Anticommuting sets for the Majorana–Hubbard model on a graph of eight sites and nine bonds

The γᵢ are Hermitian, with γᵢγⱼ + γⱼγᵢ = 2δᵢⱼ, and act on 16 states, of both fermion parities. A string is a Hermitian product such as iγ₁γ₂, and squares to 1. Enclose the lowest eigenvalue E₀ of
  (a) H = 2iγ₁γ₂ + 2iγ₁γ₃ − iγ₂γ₄ − iγ₃γ₄ − iγ₄γ₅ + 2iγ₄γ₆ − 2iγ₅γ₇ − iγ₆γ₇ + 2iγ₆γ₈ − γ₁γ₂γ₃γ₄ − γ₄γ₅γ₆γ₇
  (b) H = −iγ₁γ₂ − iγ₁γ₃ + 2iγ₂γ₄ + 2iγ₃γ₄ − iγ₄γ₅ − 2iγ₄γ₆ + 2iγ₅γ₇ + 2iγ₆γ₇ − 2iγ₆γ₈ + 2γ₁γ₂γ₃γ₄ − γ₄γ₅γ₆γ₇

Bounds are rounded outwards (lower ones down, upper ones up). Percentages come from the rounded numbers as printed.

(a) Giving each term its own lowest eigenvalue, E₀ ≥ −16. These terms anticommute:
  iγ₁γ₂ with iγ₁γ₃, iγ₂γ₄
  iγ₁γ₃ with iγ₃γ₄
  iγ₂γ₄ with iγ₃γ₄, iγ₄γ₅, iγ₄γ₆, γ₄γ₅γ₆γ₇
  iγ₃γ₄ with iγ₄γ₅, iγ₄γ₆, γ₄γ₅γ₆γ₇
  iγ₄γ₅ with iγ₄γ₆, iγ₅γ₇, γ₁γ₂γ₃γ₄
  iγ₄γ₆ with iγ₆γ₇, iγ₆γ₈, γ₁γ₂γ₃γ₄
  iγ₅γ₇ with iγ₆γ₇
  iγ₆γ₇ with iγ₆γ₈
  iγ₆γ₈ with γ₄γ₅γ₆γ₇
  γ₁γ₂γ₃γ₄ with γ₄γ₅γ₆γ₇
A sum Σ aP of mutually anticommuting strings squares to Σ a², so it is at least −√(Σ a²). Splitting the terms into such groups,
  2iγ₁γ₂ + 2iγ₁γ₃ ≥ −√(4 + 4) = −2√2
  −iγ₂γ₄ − iγ₃γ₄ − γ₄γ₅γ₆γ₇ ≥ −√(1 + 1 + 1) = −√3
  −iγ₄γ₅ − 2iγ₅γ₇ ≥ −√(1 + 4) = −√5
  2iγ₄γ₆ − iγ₆γ₇ + 2iγ₆γ₈ ≥ −√(4 + 1 + 4) = −3
  −γ₁γ₂γ₃γ₄ ≥ −1
and E₀ ≥ −4 − 2√2 − √3 − √5 ≥ −10.7966.

Putting a = ⟨P⟩ gives Σ⟨P⟩² ≤ 1 on any such set. These inequalities can be added with weights, even where the sets overlap. The weighted sets
  7 × {iγ₁γ₂, iγ₁γ₃}
  4 × {iγ₂γ₄, iγ₃γ₄, iγ₄γ₅, iγ₄γ₆}
  3 × {iγ₄γ₅, iγ₄γ₆, γ₁γ₂γ₃γ₄}
  5 × {iγ₅γ₇, iγ₆γ₇}
  2 × {iγ₄γ₆, iγ₆γ₇, iγ₆γ₈}
  4 × {iγ₆γ₈, γ₄γ₅γ₆γ₇}
add up to 7⟨iγ₁γ₂⟩² + 7⟨iγ₁γ₃⟩² + 4⟨iγ₂γ₄⟩² + 4⟨iγ₃γ₄⟩² + 7⟨iγ₄γ₅⟩² + 9⟨iγ₄γ₆⟩² + 5⟨iγ₅γ₇⟩² + 7⟨iγ₆γ₇⟩² + 6⟨iγ₆γ₈⟩² + 3⟨γ₁γ₂γ₃γ₄⟩² + 4⟨γ₄γ₅γ₆γ₇⟩² ≤ 25. By Cauchy–Schwarz, with each squared coupling divided by its coefficient in that sum,
  ⟨H⟩² ≤ 25·(4/7 + 4/7 + 1/4 + 1/4 + 1/7 + 4/9 + 4/5 + 1/7 + 4/6 + 1/3 + 1/4) = 27865/252,
so E₀ ≥ −10.5155.

For an upper bound, start from the state with iγ₁γ₂ = iγ₆γ₈ = −1, iγ₃γ₄ = iγ₅γ₇ = 1. With c = cos θ and s = sin θ, U = exp(iθG/2) has U†PU = cP + i·sPG if P anticommutes with G. Apply U in turn for
  G = iγ₂γ₃, c₁ = 24/25, s₁ = 7/25
  G = iγ₄γ₈, c₂ = 24/25, s₂ = 7/25
  G = iγ₄γ₇, c₃ = 24/25, s₃ = 7/25
Only products of the fixed strings have nonzero means in the starting state, so ⟨iγ₁γ₂⟩ = −c₁ = −24/25, ⟨iγ₁γ₃⟩ = −s₁ = −7/25, ⟨iγ₂γ₄⟩ = −s₁c₂c₃ = −4032/15625, ⟨iγ₃γ₄⟩ = c₁c₂c₃ = 13824/15625, ⟨iγ₄γ₅⟩ = s₃ = 7/25, ⟨iγ₄γ₆⟩ = −s₂c₃ = −168/625, ⟨iγ₅γ₇⟩ = c₃ = 24/25, ⟨iγ₆γ₇⟩ = s₂s₃ = 49/625, ⟨iγ₆γ₈⟩ = −c₂ = −24/25, ⟨γ₁γ₂γ₃γ₄⟩ = c₂c₃ = 576/625, ⟨γ₄γ₅γ₆γ₇⟩ = −s₂ = −7/25. This gives ⟨H⟩ = 2·(−24/25) + 2·(−7/25) + 4032/15625 − 13824/15625 − 7/25 + 2·(−168/625) − 2·(24/25) − 49/625 + 2·(−24/25) − 576/625 + 7/25 ≤ −8.4842.

Hence −10.5155 ≤ E₀ ≤ −8.4842, a gap of 24% of the trial energy's depth below the spectrum's mean (at 0). Numerically (uncertified) E₀ ≈ −8.5572, so the lower bound has 96% of the slack. In the numerical ground state the sets have Σ⟨P⟩² ≈ 0.99, 1.00, 0.99, 0.95, 1.00, 0.98. Equality in the bound would need, among other things, ⟨γ₄γ₅γ₆γ₇⟩ ≈ 0.59, ⟨iγ₂γ₄⟩ ≈ 0.59 and ⟨iγ₁γ₃⟩ ≈ −0.68, where that state has −0.35, −0.29 and −0.35.

(b) Term by term, E₀ ≥ −18. Grouping the terms,
  −iγ₁γ₂ − iγ₁γ₃ ≥ −√(1 + 1) = −√2
  2iγ₂γ₄ + 2iγ₃γ₄ − iγ₄γ₅ − 2iγ₄γ₆ ≥ −√(4 + 4 + 1 + 4) = −√13
  2iγ₅γ₇ + 2iγ₆γ₇ ≥ −√(4 + 4) = −2√2
  −γ₄γ₅γ₆γ₇ − 2iγ₆γ₈ ≥ −√(1 + 4) = −√5
  2γ₁γ₂γ₃γ₄ ≥ −2
and E₀ ≥ −2 − 3√2 − √5 − √13 ≥ −12.0843.

The weighted sets
  2 × {iγ₁γ₂, iγ₁γ₃}
  4 × {iγ₂γ₄, iγ₃γ₄, iγ₄γ₅, iγ₄γ₆}
  3 × {iγ₅γ₇, iγ₆γ₇}
  3 × {γ₁γ₂γ₃γ₄, γ₄γ₅γ₆γ₇}
  3 × {iγ₄γ₆, iγ₆γ₇, iγ₆γ₈}
add up to 2⟨iγ₁γ₂⟩² + 2⟨iγ₁γ₃⟩² + 4⟨iγ₂γ₄⟩² + 4⟨iγ₃γ₄⟩² + 4⟨iγ₄γ₅⟩² + 7⟨iγ₄γ₆⟩² + 3⟨iγ₅γ₇⟩² + 6⟨iγ₆γ₇⟩² + 3⟨iγ₆γ₈⟩² + 3⟨γ₁γ₂γ₃γ₄⟩² + 3⟨γ₄γ₅γ₆γ₇⟩² ≤ 15. By Cauchy–Schwarz,
  ⟨H⟩² ≤ 15·(1/2 + 1/2 + 4/4 + 4/4 + 1/4 + 4/7 + 4/3 + 4/6 + 4/3 + 4/3 + 1/3) = 3705/28,
so E₀ ≥ −11.5032.

For an upper bound, start from the state with iγ₁γ₃ = iγ₆γ₈ = 1, iγ₂γ₄ = iγ₅γ₇ = −1. Apply U in turn for
  G = iγ₇γ₈, c₁ = 15/17, s₁ = 8/17
  G = iγ₄γ₇, c₂ = 24/25, s₂ = −7/25
  G = iγ₁γ₄, c₃ = 24/25, s₃ = 7/25
Then ⟨iγ₁γ₂⟩ = −c₂s₃ = −168/625, ⟨iγ₁γ₃⟩ = c₃ = 24/25, ⟨iγ₂γ₄⟩ = −c₂c₃ = −576/625, ⟨iγ₃γ₄⟩ = −s₃ = −7/25, ⟨iγ₄γ₅⟩ = −c₁s₂c₃ = 504/2125, ⟨iγ₄γ₆⟩ = −s₁s₂c₃ = 1344/10625, ⟨iγ₅γ₇⟩ = −c₁c₂ = −72/85, ⟨iγ₆γ₇⟩ = −s₁c₂ = −192/425, ⟨iγ₆γ₈⟩ = c₁ = 15/17, ⟨γ₁γ₂γ₃γ₄⟩ = −c₂ = −24/25, ⟨γ₄γ₅γ₆γ₇⟩ = 0. This gives ⟨H⟩ = 168/625 − 24/25 + 2·(−576/625) + 2·(−7/25) − 504/2125 − 2·(1344/10625) + 2·(−72/85) + 2·(−192/425) − 2·(15/17) + 2·(−24/25) ≤ −9.8669.

Hence −11.5032 ≤ E₀ ≤ −9.8669, a gap of 17% of the trial energy's depth below the spectrum's mean (at 0). Numerically E₀ ≈ −9.8732, so the lower bound has over 99% of the slack. In the ground state the sets have Σ⟨P⟩² ≈ 1.00, 1.00, 0.93, 0.93, 1.00. Equality in the bound would need, among other things, ⟨iγ₁γ₂⟩ ≈ 0.65, ⟨iγ₃γ₄⟩ ≈ −0.65 and ⟨iγ₄γ₆⟩ ≈ 0.37, where that state has −0.29, −0.30 and 0.13.